Ising cubic-lattice fragment of seven spins with a staggered mode

With Pauli matrices X, Y, Z, and no cut-off on the quanta, whose energy is the unit,
H = h + a†a + gV(a + a†), g = 0.2,
h = X₁ + X₂ + X₃ + X₄ + X₅ + X₆ + X₇ + 0.5(Z₁Z₂ + Z₂Z₃ + Z₂Z₅ + Z₂Z₆ + Z₂Z₇ + Z₃Z₄ + Z₄Z₅),
V = Z₁ − Z₂ + Z₃ − Z₄ + Z₅ + Z₆ + Z₇.
Enclose the lowest energy E.

Bounds are rounded outwards (lower ones down, upper ones up). Gaps come from the printed numbers.

h has the lowest level −7.477. With |A|² = A†A, dropping |a + gV|² leaves h − 0.04V² ≥ −8.236, where
V² = 7 − 2(Z₁Z₂ − Z₁Z₃ + Z₁Z₄ − Z₁Z₅ − Z₁Z₆ − Z₁Z₇ + Z₂Z₃ − Z₂Z₄ + Z₂Z₅ + Z₂Z₆ + Z₂Z₇ + Z₃Z₄ − Z₃Z₅ − Z₃Z₆ − Z₃Z₇ + Z₄Z₅ + Z₄Z₆ + Z₄Z₇ − Z₅Z₆ − Z₅Z₇ − Z₆Z₇).
The bound ignores the commutators
C = [h, V] = −2i(Y₁ − Y₂ + Y₃ − Y₄ + Y₅ + Y₆ + Y₇),
D = [V, C] = −4(X₁ + X₂ + X₃ + X₄ + X₅ + X₆ + X₇),
C†C = 28 − 8(Y₁Y₂ − Y₁Y₃ + Y₁Y₄ − Y₁Y₅ − Y₁Y₆ − Y₁Y₇ + Y₂Y₃ − Y₂Y₄ + Y₂Y₅ + Y₂Y₆ + Y₂Y₇ + Y₃Y₄ − Y₃Y₅ − Y₃Y₆ − Y₃Y₇ + Y₄Y₅ + Y₄Y₆ + Y₄Y₇ − Y₅Y₆ − Y₅Y₇ − Y₆Y₇).

Eigenstates have ⟨[H, Va]⟩ = ⟨(C − V)a − gV²⟩ = 0. Adding cg times this and its adjoint turns the square into |a + g(1 − c)V − gcC|², and leaves h − g²[(1 + c²)V² − c(1 − c)D + c²C†C]. Its lowest level, a lower bound on E for any c, is at least −8.171 at c = 0.1, −8.156 at 0.15, −8.154 at 0.2, −8.164 at 0.25 and −8.187 at 0.3 (near the best of eleven values tried, 40 ms in all). For c = 0.2 the operator is
h − 0.0416V² + 0.0064D − 0.0016C†C = −0.336 + 0.9744(X₁ + X₂ + X₃ + X₄ + X₅ + X₆ + X₇) + 0.0128(Y₁Y₂ − Y₁Y₃ + Y₁Y₄ − Y₁Y₅ − Y₁Y₆ − Y₁Y₇ + Y₂Y₃ − Y₂Y₄ + Y₂Y₅ + Y₂Y₆ + Y₂Y₇ + Y₃Y₄ − Y₃Y₅ − Y₃Y₆ − Y₃Y₇ + Y₄Y₅ + Y₄Y₆ + Y₄Y₇ − Y₅Y₆ − Y₅Y₇ − Y₆Y₇) + 0.5832(Z₁Z₂ + Z₂Z₃ + Z₂Z₅ + Z₂Z₆ + Z₂Z₇ + Z₃Z₄ + Z₄Z₅) − 0.0832(Z₁Z₃ − Z₁Z₄ + Z₁Z₅ + Z₁Z₆ + Z₁Z₇ + Z₂Z₄ + Z₃Z₅ + Z₃Z₆ + Z₃Z₇ − Z₄Z₆ − Z₄Z₇ + Z₅Z₆ + Z₅Z₇ + Z₆Z₇).

The adiabatic bound works with the coordinate q = (a + a†)/2 instead. The zero-point energy of an oscillator of frequency κ gives a†a ≥ (1 − κ²)q² − (1 − κ)/2, and what is left can be minimized at each q. The lowest level of h + 0.4qV is concave in q, so it lies above its chords, and its slope is at most 2.8 in size. At q = 0, ±0.2, …, ±1.6 it is at least −7.478, −7.58, −7.827, −8.146, −8.508, −8.898, −9.31, −9.738, −10.181. With κ = 0.2 the worst piece is −6.838 − 2.06q + 0.96q² − 0.4, at q ≈ 1.073, so E ≥ −8.344. A finer and wider grid gives −8.341 at κ = 0.2, and a coherent state at q = 1 gives E ≤ −7.897.

Ritz gives −7.776 with 1 quantum, −7.907 with 2, −7.995 with 4 and −8.007545 with 8. From below, E ≥ x if every 128×128 pivot Fₙ = h + n − x − (n + 1)g²VFₙ₊₁⁻¹V is positive, where a completed square shows Fₙ ≥ n/2 for large n. With that and Ritz at 21 quanta, E is in [−8.0075753, −8.0075752] (0.3 s). Relative to the shift from h's level (≈ 0.531) the gaps are 43% (square), 28% (commutator) and 63% (adiabatic).

uncertified means | h | V² | D | C†C
lowest level at c = 0 | −7.27 | 24.07 | 22.10 | 10.56
at c = 0.2 | −7.21 | 25.50 | 21.39 | 11.26
Ritz state, with ⟨a†a⟩ ≈ 0.75 | −7.04 | 25.97 | 20.54 | 20.05

As g varies, with the lower bounds on the left:
g | square | commutator (c) | adiabatic (κ) | E | coherent state
0.05 | −7.515 | −7.507 (0.25) | −7.522 (0.92) | [−7.498, −7.497] | −7.477
0.1 | −7.633 | −7.603 (0.25) | −7.657 (0.7) | [−7.565, −7.564] | −7.477
0.15 | −7.857 | −7.798 (0.2) | −7.910 (0.4) | [−7.708, −7.707] | −7.541
0.2 | −8.236 | −8.154 (0.2) | −8.341 (0.2) | [−8.008, −8.007] | −7.897
0.3 | −9.768 | −9.694 (0.1) | −10.027 (0.05) | [−9.576, −9.575] | −9.540
0.4 | −12.599 | −12.550 (0.05) | −12.947 (0.05) | [−12.472, −12.471] | −12.451